Bottom of the lowest band, from local energies, in a simple cubic lattice with space group Pm3̄m

A particle in the infinite continuum has H = −∇² + V, where

V = C₁ + 0.6 C₂ − 0.8 C₃
C₁ = cos x + cos y + cos z
C₂ = cos(x + y) + cos(x − y) + cyclic
C₃ = cos 2x cos y + cos 2x cos z + cyclic

Lengths are in units of a/2π and energies of (2πħ/a)²/2m, for a cube of side a. Reciprocal vectors G = (h, j, l) have integer entries, and |G|² = h² + j² + l². Bound the least energy E₀, which is measured from V's mean. “+ cyclic” adds the two images, under x → y → z → x, of all the terms before it in its sum.

Bounds are rounded outwards (lower ones down, upper ones up). Percentages come from the printed numbers.

Term by term V ≥ −(1×3 + 0.6×6 + 0.8×6) = −11.4, and subdividing the cell proves V ≥ v = −2.61. To improve on E₀ ≥ −2.61, write H = (∇ + ∇S)†·(∇ + ∇S) + ε, with S real and periodic. Here ε = V + ∇²S − |∇S|² is the local energy of exp(−S). The first term is nonnegative and annihilates exp(−S), so min ε ≤ E₀ ≤ max ε (Barta).

Build S from C₁, C₂ and C₃. Each symmetrized wave C below has −∇²C = tC, so its coefficient in ∇Cᵢ·∇Cⱼ is that in CᵢCⱼ times (tᵢ + tⱼ − t)/2.

wave | t | size at most
C₁ | 1 | 3
C₂ | 2 | 6
C₃ | 5 | 6
C₄ = cos x cos y cos z | 3 | 1
C₅ = cos 2x + cos 2y + cos 2z | 4 | 3
C₆ = cos 2x cos y cos z + cyclic | 6 | 3
C₇ = cos(2x + 2y) + cos(2x − 2y) + cyclic | 8 | 6
C₈ = cos 3x + cos 3y + cos 3z | 9 | 3
C₉ = cos 2x cos 2y cos z + cyclic | 9 | 3
C₁₀ = cos 3x cos y + cos 3x cos z + cyclic | 10 | 6
C₁₁ = cos 3x cos y cos z + cyclic | 11 | 3
C₁₂ = cos 2x cos 2y cos 2z | 12 | 1
C₁₃ = cos 3x cos 2y + cos 3x cos 2z + cyclic | 13 | 6
C₁₄ = cos 3x cos 2y cos z + cos 3x cos y cos 2z + cyclic | 14 | 6
C₁₅ = cos 4x + cos 4y + cos 4z | 16 | 3
C₁₆ = cos 4x cos y cos z + cyclic | 18 | 3
C₁₇ = cos(3x + 3y) + cos(3x − 3y) + cyclic | 18 | 6
C₁₈ = cos 4x cos 2y + cos 4x cos 2z + cyclic | 20 | 6

C₁² = 3/2 + C₂ + (1/2) C₅, so |∇C₁|² = 3/2 − (1/2) C₅
C₁C₂ = 2 C₁ + 6 C₄ + C₃, so ∇C₁·∇C₂ = 2 C₁ − C₃
C₁C₃ = (1/2) C₂ + C₅ + 2 C₆ + (1/2) C₇ + (1/2) C₁₀, so ∇C₁·∇C₃ = C₂ + C₅ − (1/2) C₇ − C₁₀
C₂² = 3 + 2 C₂ + 2 C₅ + 4 C₆ + (1/2) C₇, so |∇C₂|² = 6 + 2 C₂ − 4 C₆ − C₇
C₂C₃ = C₁ + 6 C₄ + (3/2) C₃ + C₈ + 2 C₉ + 2 C₁₁ + (1/2) C₁₃, so ∇C₂·∇C₃ = 3 C₁ + 12 C₄ + (3/2) C₃ − C₈ − 2 C₉ − 4 C₁₁ − (3/2) C₁₃
C₃² = 3/2 + (3/4) C₂ + (1/2) C₅ + 2 C₆ + (1/2) C₇ + (1/2) C₁₀ + 3 C₁₂ + C₁₄ + (1/2) C₁₅ + C₁₆ + (1/4) C₁₇ + (1/4) C₁₈, so |∇C₃|² = 15/2 + 3 C₂ + (3/2) C₅ + 4 C₆ + (1/2) C₇ − 3 C₁₂ − 2 C₁₄ − (3/2) C₁₅ − 4 C₁₆ − C₁₇ − (5/4) C₁₈

For S = s₁C₁ + s₂C₂ + s₃C₃, ε has mean −1.5 s₁² − 6 s₂² − 7.5 s₃², and its terms include C₁ times 1 − s₁ − 4 s₁s₂ − 6 s₂s₃, C₂ times 0.6 − 2 s₂ − 2 s₁s₃ − 2 s₂² − 3 s₃² and C₃ times −0.8 − 5 s₃ + 2 s₁s₂ − 3 s₂s₃.

The coefficients 1, 0.3 and −0.16 would make ∇²S cancel V. Tuned for a term-by-term estimate, S = 0.53 C₁ + 0.26 C₂ − 0.055 C₃ gives
ε = −0.8496375 + 0.0046 C₁ − 0.005975 C₂ − 0.2065 C₃ + 0.3432 C₄ + 0.1942125 C₅ + 0.2583 C₆ + 0.0369375 C₇ − 0.0286 C₈ − 0.0572 C₉ − 0.0583 C₁₀ − 0.1144 C₁₁ + 0.009075 C₁₂ − 0.0429 C₁₃ + 0.00605 C₁₄ + 0.0045375 C₁₅ + 0.0121 C₁₆ + 0.003025 C₁₇ + 0.00378125 C₁₈.
The waves add up to at most 4.5550 in size, so E₀ ≥ −5.405, which is no better than v.

Tuned for the true minimum, S = 0.32 C₁ + 0.14 C₂ − 0.12 C₃ gives
ε = −0.3792 + 0.6016 C₁ + 0.3144 C₂ − 0.06 C₃ + 0.4032 C₄ + 0.1064 C₅ + 0.0208 C₆ − 0.026 C₇ − 0.0336 C₈ − 0.0672 C₉ − 0.0768 C₁₀ − 0.1344 C₁₁ + 0.0432 C₁₂ − 0.0504 C₁₃ + 0.0288 C₁₄ + 0.0216 C₁₅ + 0.0576 C₁₆ + 0.0144 C₁₇ + 0.018 C₁₈.
At (π, π/2, π/2), ε ≈ −1.083, and subdivision proves −1.088 ≤ ε ≤ 2.77 everywhere.

Since min ε is concave in S, it can be maximized numerically, and then proved by subdivision. The listed waves join S in order of their terms' sizes in the last ε above. The shortfall is measured from the upper end of −0.8704 ≤ E₀ ≤ −0.8703, which Ritz's method and a Schur complement give in 848 fully symmetric functions (the ground state is positive, so it has that symmetry).

waves in S | rounded coefficients of C₁, C₂, C₃ | E₀ ≥ | relative shortfall | time
C₁, C₂ and C₃ | 0.31, 0.14, −0.12 | −1.075 | 24% | 0.4 s
+ C₄, C₁₀ | 0.31, 0.12, −0.13 | −1.064 | 22% | 0.5 s
+ C₅, C₁₁, C₁₃ | 0.44, 0.17, −0.11 | −0.978 | 12% | 0.6 s
+ C₇, C₉, C₁₄, C₁₆, C₁₈ | 0.52, 0.21, −0.11 | −0.935 | 7.4% | 0.8 s
+ C₆, C₈, C₁₂, C₁₅, C₁₇ | 0.51, 0.21, −0.100 | −0.893 | 2.6% | 0.9 s

Add one wave to C₁, C₂ and C₃ and optimize again, for six of the 15 others. C₅ with a rounded coefficient of 0.024 gives E₀ ≥ −1.046 (removing 14% of the shortfall) and C₁₀ with −0.0032 gives −1.067 (3.9%). C₄, C₉, C₁₁ and C₁₃ each remove little or nothing.

Second-order perturbation theory gives −1²×(3/2)/1 − 0.6²×3/2 − 0.8²×(3/2)/5 ≈ −2.232, which is provably too low, by about 156% of |E₀|.